Lowest level of a polyomino of 13 squares with free, repulsive and attractive walls

· · A B ·
C D E F G
H I J K ·
· L M · ·

In the union of these 13 unit squares, a particle has the energy ∫|∇ψ|² + ∮αψ², so that ∂ψ/∂n + αψ = 0 on the boundary. Here α = −0.5 along the left of A; α = 1 along the top of CD and the top of G; and α = 0 (free, or Neumann) on every other wall. Bound the lowest eigenvalue λ, in the continuum, and decide its sign. Also bound s = ∫ψ² over the wall with α = −0.5, for the normalized ground state.

Bounds are rounded outwards (lower ones down, upper ones up). Gaps and the bounds on s come from the printed numbers.

A constant ψ gives λ ≤ (1×3 − 0.5×1)/13 = 5/26. Along a straight run of squares, the energy per unit probability is at least the lowest level of an interval with the same length and end coefficients.

direction | runs | length | α at the ends | level ≥
along x | AB | 2 | −0.5, 0 | −0.3599
along x | CDEFG | 5 | 0, 0 | 0
along x | HIJK | 4 | 0, 0 | 0
along x | LM | 2 | 0, 0 | 0
along y | AEJM | 4 | 0, 0 | 0
along y | BFK | 3 | 0, 0 | 0
along y | CH | 2 | 0, 1 | 0.2899
along y | DIL | 3 | 0, 1 | 0.1579
along y | G | 1 | 0, 1 | 0.7401

No square's two runs are cheaper than A's, so slicing gives λ ≥ −0.3599.

From above, try a piecewise bilinear ψ with these corner values:

 ·  · 16 11 10  ·
 4  4 10 11  8  4
 7  8  9 10  9  7
 8  9 10 10 10  ·
 · 10 10 10  ·  ·

Summed over A to M, ∫|∇ψ|² = (114 + 34 + 76 + 112 + 12 + 28 + 82 + 12 + 12 + 4 + 4 + 4 + 0)/6 = 247/3 and ∫ψ² = (5232 + 3616 + 1228 + 2212 + 3606 + 3262 + 1804 + 2310 + 2922 + 3424 + 3424 + 3424 + 3600)/36 = 10016/9. The integral of ψ² is 172 where α = −0.5 and 316/3 where α = 1. So λ ≤ 915/10016 ≤ 0.09136.

Hersch's method gives each shared edge its own number p, and adds p∫ψ² over that edge to the energy on one side and −p∫ψ² on the other, which changes nothing in total. Each square then separates into intervals with these Robin coefficients at their ends (α at walls), and λ is at least the lowest square's level. The table gives each interval's two coefficients and its ground state, with rounded constants and coordinates measured within the square, and adds up the exact levels, each rounded down.

square | x ends: ground state | y ends: ground state | level ≥
A | (−0.5, 0.21): cosh(0.660(1−x) + 0.33) | (0.56, 0): cos(0.685(1−y)) | −0.4360 + 0.4694 = 0.0334
B | (−0.21, 0): cosh(0.475(1−x)) | (0.28, 0): cos(0.506(1−y)) | −0.2256 + 0.2557 = 0.0301
C | (0, −0.25): cosh(0.522x) | (−0.31, 1): sin(0.555(1−y) + 0.51) | −0.2723 + 0.3077 = 0.0354
D | (0.25, −0.65): cosh(0.803x + 0.32) | (−0.05, 1): cos(0.822y + 0.061) | −0.6451 + 0.6757 = 0.0306
E | (0.65, 0.12): cos(0.817x − 0.67) | (0.06, −0.56): cosh(0.797y + 0.075) | 0.6683 − 0.6353 = 0.0330
F | (−0.12, 0.57): cos(0.575x + 0.21) | (0.01, −0.28): cosh(0.547y + 0.018) | 0.3308 − 0.2993 = 0.0315
G | (−0.57, 0): cosh(0.835(1−x)) | (0, 1): cos(0.860y) | −0.6966 + 0.7401 = 0.0435
H | (0, −0.23): cosh(0.499x) | (0, 0.31): cos(0.530y) | −0.2488 + 0.2804 = 0.0316
I | (0.23, −0.12): cos(0.282x − 0.68) | (−0.09, 0.05): cosh(0.212(1−y) + 0.24) | 0.0794 − 0.0451 = 0.0343
J | (0.12, −0.04): cos(0.271x − 0.42) | (0.02, −0.06): cosh(0.204y + 0.098) | 0.0732 − 0.0418 = 0.0314
K | (0.04, 0): cos(0.199(1−x)) | (0, −0.01): cosh(0.100y) | 0.0394 − 0.0101 = 0.0293
L | (0, −0.05): cosh(0.225x) | (0, 0.09): cos(0.296y) | −0.0509 + 0.0873 = 0.0364
M | (0.05, 0): cos(0.222(1−x)) | (0, −0.02): cosh(0.142y) | 0.0491 − 0.0202 = 0.0289

Hence λ ≥ 0.0289, set by M. Subdividing tightens this. Each row below uses the optimal p on its grid for the lower bound, and Rayleigh–Ritz with piecewise biquadratic functions for the upper one. The best trial state's kinetic energy is 0.106. Graded parts grow as 1:3:5:… from both ends.

parts per side | numbers p | functions | lower | upper | gap/kinetic energy | time
1 | 17 | 71 | 0.0326 | 0.0646 | 30% | 9 ms
2 equal | 86 | 245 | 0.0464 | 0.0607 | 13% | 20 ms
4 graded | 380 | 905 | 0.0545 | 0.0585 | 3.8% | 40 ms
8 graded | 1592 | 3473 | 0.0569 | 0.0581 | 1.1% | 0.1 s
16 graded | 6512 | 13601 | 0.05768 | 0.05796 | 0.26% | 0.8 s

The attraction is too weak to pull λ below zero, which the printed certificate is the first to prove.

If α = −0.5 is changed to β, the old ground state shows that the new level is at most 0.05796 + (β + 0.5)s.

β | lower | upper | hence
−0.75 | −0.02955 | −0.02855 | s ≤ 0.351
−0.55 | 0.04474 | 0.04529 | s ≤ 0.265
−0.45 | 0.06862 | 0.06903 | s ≥ 0.213
−0.25 | 0.10125 | 0.10150 | s ≥ 0.173

The best biquadratic trial state has s = 0.237.